Quantum energy of scalar vibrations on the dice lattice with two types of bond at T = 1/10

The infinite dice lattice has sites A, B and C in each cell (r₁,r₂). With a bare letter meaning cell 0, the bonds of type 1 are the translates of A–B, A–B(−1,0) and A–B(0,−1); those of type 2 are the translates of B–C, B–C(−1,0) and B–C(0,−1). Each site has one displacement u, with mass 1 on A, C and 2 on B. Bonds have energy ½κ(u − u′)², with κ = 3 on type 1 and 1 on type 2. With ħ and Boltzmann's constant 1, bound W, the excess of the quantum over the classical mean energy per mode.

Bounds are rounded outwards (lower ones down, upper ones up), and the gaps between them come from the printed numbers. The factor by which the site weights grow is rounded up to a multiple of 1/2.

W is the mean of g = T(y coth y − 1), y = 5√x, over the eigenvalues x = ω² of D, the matrix of force constants with each row divided by the mass of its site. As a sum of 2Tx/(x + ν²) over Matsubara frequencies ν, g(x) has derivatives of alternating sign. The absolute entries of D map the site weights (5, 3, 1) to (72, 42, 12), at most 29/2 times as much, so x ≤ 29/2.

Site A has three springs of 3 to mass 2, so Dᵢᵢ = 9 and (D²)ᵢᵢ = 9² + 3×9/2 = 189/2.
Site B has three springs of 3 to mass 1 and three springs of 1 to mass 1, so Dᵢᵢ = 6 and (D²)ᵢᵢ = 6² + 3×9/2 + 3×1/2 = 51.
Site C has three springs of 1 to mass 2, so Dᵢᵢ = 3 and (D²)ᵢᵢ = 3² + 3×1/2 = 21/2.

For k = 0, 1, …, the moments mₖ = ⟨xᵏ⟩ begin 1, 6, 52, 540, 6100, 71856, 867592, 10658808. The means of (29/2 − x)xᵏ begin 17/2, 35, 214, 1730, 16594, 174320.

A Gauss, Radau or Lobatto rule replaces the spectrum by a few weighted nodes with the same moments up to order K, fixing none, one or both ends of x's range as nodes. The others are the roots of a polynomial that is orthogonal under the weight which vanishes at those ends. The rule integrates a Hermite interpolant of g, whose remainder has one sign, so rules with a node at 0 give lower bounds and the others upper bounds.
K = 1: Lobatto gives (17/29) g(0) + (12/29) g(29/2), so W ≥ 0.746.
   Gauss gives g(6), so W ≤ 1.125.
K = 2: Radau gives (4/13) g(0) + (9/13) g(26/3), so W ≥ 0.949.
   Radau gives (289/353) g(70/17) + (64/353) g(29/2) ≈ 0.749 + 0.327, so W ≤ 1.076.
K = 3: Lobatto gives (594/3103) g(0) + 0.6826 g(214/35) + 0.12595 g(29/2) ≈ 0 + 0.7757 + 0.2272, so W ≥ 1.002.
   Gauss, from the roots of 4x² − 57x + 134, gives 0.6354 g((57 − √1105)/8) + 0.3646 g((57 + √1105)/8) ≈ 0.484 + 0.576, so W ≤ 1.060.
K = 4: Radau, from the roots of 67x² − 1065x + 3200, gives (147/1600) g(0) + 0.6092 g(4.023) + 0.29896 g(11.87) ≈ 0 + 0.550 + 0.485, so W ≥ 1.035.
   Radau, from the roots of 198x² − 2405x + 4918, gives 0.55850 g(2.603) + 0.37435 g(9.544) + 0.067152 g(29/2) ≈ 0.395 + 0.541 + 0.121, so W ≤ 1.057.
K = 5: Lobatto, from the roots of 2459x² − 35095x + 93036, gives 0.065757 g(0) + 0.5809 g(3.518) + 0.31171 g(10.754) + 0.041678 g(29/2) ≈ 0 + 0.4867 + 0.4799 + 0.0752, so W ≥ 1.041.
   Gauss, from the roots of 49x³ − 1007x² + 5591x − 7642, gives 0.40431 g(2.0453) + 0.35320 g(6.1929) + 0.24249 g(12.313) ≈ 0.2487 + 0.4042 + 0.4012, so W ≤ 1.055.
K = 6: Radau, from the roots of 3821x³ − 93502x² + 674044x − 1311218, gives 0.05012 g(0) + 0.5337 g(3.132) + 0.2351 g(8.606) + 0.18106 g(12.733) ≈ 0 + 0.4189 + 0.3213 + 0.3049, so W ≥ 1.0451.
   Radau, from the roots of 29569x³ − 519155x² + 2298701x − 2412910, gives 0.2619 g(1.536) + 0.43043 g(4.6884) + 0.27821 g(11.333) + 0.02943 g(29/2) ≈ 0.1361 + 0.4230 + 0.4405 + 0.0531, so W ≤ 1.0527.

Gaps are relative to the last row's midpoint, W ≈ 1.05, and some odd K are skipped.
K | W ≥ | W ≤ | gap/W
6 | 1.0451 | 1.0527 | 0.72%
7 | 1.0470 | 1.0519 | 0.47%
8 | 1.0487 | 1.0516 | 0.28%
10 | 1.0495 | 1.0509 | 0.13%
12 | 1.05007 | 1.05066 | 0.056%
14 | 1.05024 | 1.05054 | 0.029%
16 | 1.05033 | 1.05049 | 0.015%
18 | 1.050372 | 1.050446 | 0.0070%
20 | 1.050399 | 1.050435 | 0.0034%
These rules and 20 exact moments took 0.2 s. The Wigner–Kirkwood series begins 5 − 650/9 + 12500/7 − 9531250/189 ≈ −48711, with growing terms. At K = 8, knowing only x ≤ 29 gives W ≤ 1.0517, and having no ceiling W ≤ 1.0519, which multiply the gap by 1.0 and 1.1.

Taking diagonal elements on A alone, with moments 1, 9, 189/2, 1053, 12123, 142722, …, bounds its kinetic energy per coordinate: 0.725859 ≤ ⟨p²/2m⟩ ≤ 0.725871, where classically it is 1/20.